A quantum Hall bilayer at total filling 2/3 of a Landau level that is 75% n = 1 and 25% n = 0, with bare Coulomb repulsion

Spin-polarized electrons, half in each of two infinite planes, are confined to a Landau level that is 75% n = 1 and 25% n = 0, at total filling ν = 2/3, with no tunnelling. Lengths are in magnetic lengths ℓ, and energies in e²/ℓ. The pair potential is v(r) = 1/r, with transform v̂(k) = 2π/k. The level's form factor is F = 1 − (3/8)x, with x = k². Between the layers it is v_o = v(√(r² + d²)), for separations d = 0.4, 1.5 and 3. We bound ε, the least interaction energy per particle less the uniform mean field, in this projected model.

Bounds are rounded outwards: lower ones and their terms down, and upper ones (the trial states' energies) up. Gaps and percentages come from the printed numbers.

A particle has on average aₘ ≥ 0 partners of relative angular momentum m in its own layer, and bₘ ≥ 0 in the other. The guiding centres Rⱼ have three nonnegative structure factors s = ⟨|Σⱼσⱼ exp(ik·Rⱼ)|²⟩/N, averaged over angles. In s₊, σ = 1 and the mean density's peak is removed; in s₋, σ = ±1 by layer; and in sₓ, σ flips the layer. With [f] = ∫s f exp(−x/2) dx, x = k² and Laguerre's Lₘ(x),

aₘ = 2/3 − 2(−1)ᵐ + ([Lₘ]₊ + [Lₘ]₋)/2, bₘ = 2/3 + ([Lₘ]₊ − [Lₘ]₋)/2, [Lₘ]ₓ = (−1)ᵐ(2 − bₘ).

The last relation holds because swapping a pair's labels is, by the statistics, swapping its positions. Likewise aₘ = 0 for even m. With U_± = F²(v̂ ± v̂_o)/(8π), ε = ε₀ + ([U₊]₊ + [U₋]₋)/2, where ε₀ = −½∫(U₊ + U₋) exp(−x/2) dx = −0.4211, rounded down. Since s ≥ 0, any W ≤ U has [W] ≤ [U], and any Y ≥ 0 has [Y] ≥ 0. A certificate is a W whose moment the constraints bound from below. Interval arithmetic proves each inequality for all x > 0.

d = 0.4.
W₊ = 0.04685L₀ + 0.0157L₁ + 0.0292L₂ + 0.0023L₃ = 0.09405 − 0.081x + 0.0361x²/2 − 0.0023x³/6 ≤ U₊
W₋ = 0.04025L₀ + 0.0158L₁ + 0.0194L₂ + 0.0017L₃ = 0.07715 − 0.0597x + 0.0245x²/2 − 0.0017x³/6 ≤ U₋
Y = 0.0002L₀ − 0.0001L₁ + 0.0001L₂ − 0.0001L₃ = 0.0001 + 0.0002x − 0.0002x²/2 + 0.0001x³/6 ≥ 0

x | 0.5 | 1 | 2.3 | 2.9 | 4 | 7.6 | 10 | 16.3
U₊ | 0.4093 | 0.1631 | 0.0048 | 0.0017 | 0.0453 | 0.4134 | 0.7666 | 1.940
W₊ | 0.0580 | 0.0307 | −0.0014 | 0.0016 | 0.0343 | 0.3527 | 0.7057 | 1.909
U₋ | 0.0575 | 0.0322 | 0.0014 | 0.0006 | 0.0172 | 0.2073 | 0.4291 | 1.297
W₋ | 0.0503 | 0.0294 | 0.0012 | 0.0001 | 0.0162 | 0.2066 | 0.4218 | 1.132
Y | 0.0002 | 0.0002 | 0.0002 | 0.0002 | 0.0004 | 0.0032 | 0.0088 | 0.0490

So [W₊]₊ + [W₋]₋ − [Y]ₓ = 0.1994 − 0.1881ν + 0.0068b₀ + 0.0315a₁ + 0.0099b₂ + 0.004a₃ + 0.0007b₃, and ε ≥ −0.4211 + 0.0370 = −0.3841.

d = 1.5.
W₊ = 0.0665L₀ + 0.027L₁ + 0.0305L₂ + 0.004L₃ = 0.128 − 0.1x + 0.0425x²/2 − 0.004x³/6 ≤ U₊
W₋ = W₊ ≤ U₋

x | 0.5 | 1 | 2.5 | 2.6 | 4 | 9.3 | 10.1 | 15
U₊ | 0.3142 | 0.1194 | 0.0007 | 0.0001 | 0.0328 | 0.5125 | 0.6164 | 1.385
W₊ | 0.0832 | 0.0486 | 0.0004 | −0.0001 | 0.0253 | 0.4997 | 0.5988 | 1.159
U₋ | 0.1526 | 0.0759 | 0.0006 | 0.0001 | 0.0297 | 0.5020 | 0.6060 | 1.377

So [W₊]₊ + [W₋]₋ = 0.264 − 0.256ν + 0.054a₁ + 0.008a₃, and ε ≥ −0.4211 + 0.0466 = −0.3745.

d = 3.
W₊ = 0.068L₀ + 0.028L₁ + 0.031L₂ + 0.004L₃ = 0.131 − 0.102x + 0.043x²/2 − 0.004x³/6 ≤ U₊
W₋ = W₊ ≤ U₋

x | 0.5 | 1 | 2.5 | 3.4 | 7 | 9.4 | 9.6 | 15
U₊ | 0.2614 | 0.1025 | 0.0006 | 0.0103 | 0.2496 | 0.5199 | 0.5455 | 1.381
W₊ | 0.0853 | 0.0498 | −0.00004 | 0.0065 | 0.2418 | 0.5182 | 0.5434 | 1.189
U₋ | 0.2054 | 0.0928 | 0.0006 | 0.0102 | 0.2494 | 0.5198 | 0.5454 | 1.381

So [W₊]₊ + [W₋]₋ = 0.268 − 0.262ν + 0.056a₁ + 0.008a₃, and ε ≥ −0.4211 + 0.0466 = −0.3745.

Upper bounds come from Hartree–Fock states. In a coherent one every electron is in the layers' even superposition, and in a staggered one each layer has its own shifted copy of the pattern.

State | d = 0.4 | d = 1.5 | d = 3
coherent uniform occupation | −0.249 | −0.210 | −0.186
coherent stripes | −0.327 (period 4.6) | −0.278 (period 4.7) | −0.246 (period 4.7)
coherent triangular Wigner crystal | −0.339 (of holes) | −0.288 (of holes) | −0.254 (of holes)
coherent triangular crystal of 2-particle bubbles | −0.326 (of holes) | −0.279 (of holes) | −0.246 (of holes)
coherent triangular crystal of 3-particle bubbles | −0.306 (of holes) | −0.263 (of holes) | −0.234 (of holes)
staggered stripes | −0.313 (period 7.3) | −0.303 (period 4.7) | −0.303 (period 4.6)
staggered triangular Wigner crystal | −0.329 | −0.329 | −0.329
staggered square Wigner crystal | −0.328 | −0.327 | −0.327
staggered square crystal of 2-particle bubbles | −0.323 | −0.303 | −0.296

Optimized lower bounds follow, first from the pair constraints up to a given m, and last with one group of them left out.

Constraints | d = 0.4 | d = 1.5 | d = 3 | Time
s ≥ 0 alone | −0.422 | −0.422 | −0.422 | –
m ≤ 1 | −0.422 | −0.422 | −0.422 | 0.1 s
m ≤ 3 | −0.384 | −0.374 | −0.374 | 0.2 s
m ≤ 5 | −0.382 | −0.374 | −0.374 | 0.2 s
m ≤ 7 | −0.381 | −0.374 | −0.374 | 0.3 s
m ≤ 11 | −0.381 | −0.373 | −0.372 | 0.4 s
m ≤ 15 | −0.381 | −0.372 | −0.371 | 0.5 s
m ≤ 19 | −0.381 | −0.372 | −0.371 | 1 s
m ≤ 19 without the statistics' zeros | −0.383 | −0.374 | −0.373 | –
m ≤ 18 without aₘ ≥ 0 | −0.388 | −0.381 | −0.381 | –
m ≤ 19 without bₘ ≥ 0 | −0.387 | −0.372 | −0.371 | –
m ≤ 19 without sₓ ≥ 0 | −0.381 | −0.372 | −0.371 | –

With gaps relative to the best trial energy:
At d = 0.4, −0.381 ≤ ε ≤ −0.339 (12%).
At d = 1.5, −0.372 ≤ ε ≤ −0.329 (13%).
At d = 3, −0.371 ≤ ε ≤ −0.329 (13%).

The first amplitudes at the relaxations' optima are uncertified, and 0 means under 0.0005.

m | 0 | 1 | 2 | 3 | 4 | 5 | 6 | 7
pseudopotential Vₘ in a layer | 0.647 | 0.469 | 0.409 | 0.304 | 0.258 | 0.228 | 0.207 | 0.191
d = 0.4, Vₘ across | 0.554 | 0.429 | 0.364 | 0.296 | 0.255 | 0.227 | 0.206 | 0.191
d = 0.4, aₘ | 0 | 0 | 0 | 0.42 | 0 | 4.94 | 0 | 0.71
d = 0.4, bₘ | 0 | 1.89 | 0 | 1.67 | 0.64 | 0 | 0 | 0
d = 1.5, Vₘ across | 0.385 | 0.329 | 0.288 | 0.256 | 0.230 | 0.210 | 0.194 | 0.182
d = 1.5, aₘ | 0 | 0 | 0 | 0.39 | 0 | 4.95 | 0 | 0.89
d = 1.5, bₘ | 0 | 2.02 | 0 | 1.29 | 0.69 | 0 | 0 | 0
d = 3, Vₘ across | 0.262 | 0.239 | 0.220 | 0.204 | 0.191 | 0.179 | 0.170 | 0.161
d = 3, aₘ | 0 | 0 | 0 | 0.38 | 0 | 4.96 | 0 | 0.89
d = 3, bₘ | 0 | 1.94 | 0.48 | 0.66 | 0.76 | 0 | 0 | 0